Delsarte–Yudin and Cohn–Woo three-point bounds for 34 axes on ℝP¹¹ with the Yukawa repulsion exp(−1.5r)/r

N = 34 undirected axes in ℝ¹² act as classical particles. Two at an angle θ have the distance r = sin θ. The energy E sums exp(−1.5r)/r over all 561 pairs, and E₀ is its minimum.

Bounds are rounded outwards (lower ones down, upper ones up). The percentages that pairs and triples leave or close come from the printed bounds.

Write exp(−1.5r)/r as f(t), with t = cos²θ. The zonal polynomials of ℝP¹¹ are P₁ = (12t − 1)/11, P₂ = (224t² − 84t + 3)/143, P₃ = (384t³ − 288t² + 48t − 1)/143, P₄ = (12672t⁴ − 14784t³ + 5040t² − 504t + 7)/2431, … By the addition theorem, each structure factor S_k = 1 + (1/17) Σ_pairs P_k(t) is a sum of squares. For h = Σ c_k P_k,
E = 578 c₀ − 17 h(1) + Σ_pairs (f − h) + 17 Σ_(k≥1) c_k S_k,
so E₀ ≥ 578 c₀ − 17 h(1) if h ≤ f and c₁, c₂, … ≥ 0.

Where should h touch f? The uniform moments are ⟨t^j⟩ = 1/12, 1/56, … If S₁ to S_m vanished, a particle's 33 partners would have Σ t^j = 34⟨t^j⟩ − 1 = 11/6, −11/28, … up to j = m. Rule m, the Gauss or Radau quadrature for these sums, puts w partners at each root t of a polynomial. As f's derivatives are nonnegative, its Hermite interpolant there is an h ≤ f. Each has c_k ≥ 0, and proves E₀ ≥ 17 Σ w f. The last column is the rule's own 1 + Σ w P_(m+1)(t), which no real configuration can make negative. All entries are calculated from the unrounded t and w.
m | polynomial | t (w) | f(t) | lower bound | S_(m+1)
1 | 18t − 1 | 1/18 (33) | 0.2395 | 134.3652 | 0.77
At m = 2, the rule has a root outside (0, 1). Rule 1 has S₃ = 1.2, S₄ = 0.89, S₅ = 1.1, S₆ = 0.98, S₇ = 1.0, and nothing negative up to k = 12, so by duality those degrees add nothing.

The tangent at t = 0.05 is, to 7 decimals,
h = 0.2377888 + 0.3081266(t − 0.05)
= 0.2223824 + 0.3081266t
= 0.2480597 + 0.2824494 P₁.
Here f − h = (t − 0.05)² f⁽²⁾(ξ)/2 ≥ 0, h(1) = 0.530509 and E₀ ≥ 134.359.

Rule 1 needs equiangular axes with Σ_z (x·z)(z·y) = (17/6) x·y. Among the 32 triangles on a pair, positive minus negative products of cosines would number (5/6)/√t = 3.5355, so 17.7678 would be positive, which isn't an integer. About one particle, each of its partners would see others at azimuthal cosines 0.191 (×17.768), −0.308 (×14.232), so (from the unrounded values) their structure factors on S¹⁰ would start 0, 0, 0.92, 0.75, 1.17, 1.21.

For three distinct particles x, y, z let u = x·y, v = x·z, p = y·z − uv and q = (1 − u²)(1 − v²). The zonal polynomials of the azimuths about x become Q₀ = 1, Q₁ = p, Q₂ = (11p² − q)/10, Q₃ = (13p³ − 3pq)/10, Q₄ = (65p⁴ − 26p²q + q²)/40, Q₅ = (17p⁵ − 10p³q + pq²)/8, … Averaged over triples, for i, j of the parity of k, M_k[i, j] = 32⟨u^i v^j Q_k⟩ + ⟨u^(i+j) (1 − u²)^k⟩ is positive semidefinite, by the same addition theorem, and the Gram determinant requires q ≥ p². A semidefinite program adds this up to total degree D, and interval arithmetic verifies its bound (D = 20 lost precision and is left out).
D | moments | nearest shells t (w) with w > 0.06, uncertified | lower bound | seconds
8 | 14 | 0.06 (33) | no gain | 0.3
12 | 33 | 0.06 (33) | no gain | 0.8
16 | 63 | 0.06 (33) | no gain | 2.3

The best of 1000 numerical descents has, numerically, 34 inequivalent sites, with t from 0.0002 to 0.095. Its verified energy gives 134.3652 ≤ E₀ ≤ 134.4346. Random positions average 142.260, so the correlation energy (the amount that the upper bound saves) is 7.825. Pairs alone leave 0.89% of the correlation energy. Triples close 0% of that at D = 8, 0% at D = 12 and 0% at D = 16, leaving 0.89%.